Charge transfer with five strictly correlated electrons on 10 sites of a honeycomb lattice

A finite lattice model has five electrons, at most one per site. Along two unit vectors at 60°, the sites are A (3,0), B (3,1), C (4,1), D (1,2), E (4,2), F (0,3), G (2,3), H (0,4), J (1,4), K (3,4):

     A
      B C
   D     E
  F   G
   H J   K

The softened Coulomb pair energy 500/√(r² + 9) is rounded to w = 158, 144, 139, 125, 118, 109, 107, 100 at squared distances r² = 1, 3, 4, 7, 9, 12, 13, 16. For 0 ≤ x ≤ 0.9 the mean occupations are ρ = A 0.3, B 0.3, C 0.8, D 0.6, E x, F 0.7, G 0.9 − x, H 0.6, J 0.4, K 0.4. A plan is a mixture of configurations (lists of occupied sites) with these means, and V(x) is the least mean repulsion of any plan.

The pair energies are
    B   C   D   E   F   G   H   J   K
A 158 144 139 125 118 125 107 109 100
B     158 144 144 125 144 118 125 118
C         125 158 109 139 107 118 125
D             118 158 144 144 139 109
E                 107 144 109 125 144
F                     139 158 144 107
G                         144 158 144
H                             158 118
J                                 139

Lower bounds. For a potential u on the sites, let c be the least of repulsion minus summed u over the 252 configurations. Averaging over a plan gives V(x) ≥ c + Σ u_i ρ_i(x), a line of slope u_E − u_G. Each u below is optimal at the stated x, and a configuration that attains c is in brackets.
1. At x = 0, u = (10, 63, 35, 80, 23, 59, 100, 59, 74, 0) has c = 1303 − 278 = 1025 (ACFGJ) and Σuρ = 294.2 − 77x, so V ≥ 1319.2 − 77x.
2. At x = 0.9, u = (5, 56, 49, 49, 50, 29, 75, 29, 44, 0) has c = 1242 − 162 = 1080 (ACEFH) and Σuρ = 209.7 − 25x, so V ≥ 1289.7 − 25x.
3. Lines 1 and 2 cross at x ≈ 0.57, where u = (9, 59, 42, 66, 33, 43, 92, 43, 61, 0) has c = 1303 − 247 = 1056 (ACFGJ) and Σuρ = 256.7 − 59x, so V ≥ 1312.7 − 59x.
4. Lines 1 and 3 cross at x ≈ 0.36, where u = (12, 65, 42, 78, 30, 55, 98, 55, 70, 0) has c = 1303 − 277 = 1026 (ACFGJ) and Σuρ = 291.2 − 68x, so V ≥ 1317.2 − 68x.
5. Lines 2 and 3 cross at x ≈ 0.68, where u = (16, 66, 49, 60, 46, 37, 86, 37, 55, 0) has c = 1257 − 203 = 1054 (ACEFJ) and Σuρ = 247.3 − 40x, so V ≥ 1301.3 − 40x.
6. Lines 1 and 4 cross at x ≈ 0.22, where u = (10, 63, 40, 78, 28, 57, 98, 57, 72, 0) has c = 1303 − 277 = 1026 (ACFGJ) and Σuρ = 291.8 − 70x, so V ≥ 1317.8 − 70x.
7. Lines 2 and 5 cross at x ≈ 0.77, where u = (17, 70, 50, 61, 50, 38, 86, 38, 55, 0) has c = 1257 − 210 = 1047 (ACEFJ) and Σuρ = 251.5 − 36x, so V ≥ 1298.5 − 36x.

Upper bounds. At both ends, and wherever the highest line changes, a plan attains it:
x = 0: 0.3 BCFGH + 0.2 ADGHK + 0.2 CDFGJ + 0.1 ACFGJ + 0.1 CDFJK + 0.1 CDGHK costs 0.3·1341 + 0.2·1274 + 0.2·1373 + 0.1·1303 + 0.1·1273 + 0.1·1299 = 1319.2.
Lines 1 and 6, x = 1.4/7 = 0.2: 0.2 AEFGH + 0.2 BCDHJ + 0.2 CDFGK + 0.1 ACFGJ + 0.1 BCFGH + 0.1 CDFJK + 0.1 CDGHK costs 0.2·1276 + 0.2·1336 + 0.2·1299 + 0.1·1303 + 0.1·1341 + 0.1·1273 + 0.1·1299 = 1303.8.
Lines 6 and 4, x = 0.6/2 = 0.3: 0.2 AEFGH + 0.2 BCDHJ + 0.2 CDFGK + 0.1 ACFGJ + 0.1 BCFHK + 0.1 CDEFJ + 0.1 CDGHK costs 0.2·1276 + 0.2·1336 + 0.2·1299 + 0.1·1303 + 0.1·1243 + 0.1·1301 + 0.1·1299 = 1296.8.
Lines 4 and 3, x = 4.5/9 = 0.5: 0.3 BCFHK + 0.3 CDEFJ + 0.2 ADEGH + 0.1 ACFGJ + 0.1 CDGHK costs 0.3·1243 + 0.3·1301 + 0.2·1299 + 0.1·1303 + 0.1·1299 = 1283.2.
Lines 3 and 5, x = 11.4/19 = 0.6: 0.3 CDEFJ + 0.2 BCFHK + 0.1 ACFHK + 0.1 ADEGH + 0.1 AEFGJ + 0.1 BCDHK + 0.1 CDEGH costs 0.3·1301 + 0.2·1243 + 0.1·1193 + 0.1·1299 + 0.1·1294 + 0.1·1266 + 0.1·1332 = 1277.3.
Lines 5 and 7, x = 2.8/4 = 0.7: 0.3 BCFHK + 0.3 CDEFJ + 0.1 ACEFJ + 0.1 ADEGH + 0.1 ADEHK + 0.1 CDEGH costs 0.3·1243 + 0.3·1301 + 0.1·1257 + 0.1·1299 + 0.1·1213 + 0.1·1332 = 1273.3.
Lines 7 and 2, x = 8.8/11 = 0.8: 0.3 CDEFJ + 0.2 ADEHK + 0.2 BCFHK + 0.1 ACEFJ + 0.1 BCEFH + 0.1 CDEGH costs 0.3·1301 + 0.2·1213 + 0.2·1243 + 0.1·1257 + 0.1·1293 + 0.1·1332 = 1269.7.
x = 0.9: 0.3 CDEFJ + 0.2 ADEHK + 0.2 BCEFH + 0.1 ACEFJ + 0.1 BCFHK + 0.1 CDEHK costs 0.3·1301 + 0.2·1213 + 0.2·1293 + 0.1·1257 + 0.1·1243 + 0.1·1257 = 1267.2.
Mixing neighbouring plans attains it in between, so V is exact throughout. Its greatest sag below its end-to-end chord is 7.23, and relative to that the largest gap was 51% with 2 lines, 20% with 3 or 4 and 4.1% with 5 or 6.

At a kink two potentials are optimal, so their difference stops a combination of counts n from fluctuating:
x | slope | in every optimal plan
0.2 | −77 → −70 | 7n(CE) + 2n(ABK) = 9
0.3 | −70 → −68 | 2n(FHJ) + n(DGK) = 5
0.5 | −68 → −59 | 5n(E) + 4n(CK) + 3n(A) + 2n(BG) + n(J) = 10, and also n(ACEK) = 2
0.6 | −59 → −40 | 19n(E) + 13n(ABC) + 6n(K) = 32, and also n(EK) = 1
0.7 | −40 → −36 | 3n(BE) − n(GJK) = 2
0.8 | −36 → −25 | 12n(EK) + 11n(C) + 3n(FH) + n(GJ) − 2n(B) = 27, and also n(CEK) = 2
For any bias b between −59 and −40, V(x) − bx is least at x = 0.6.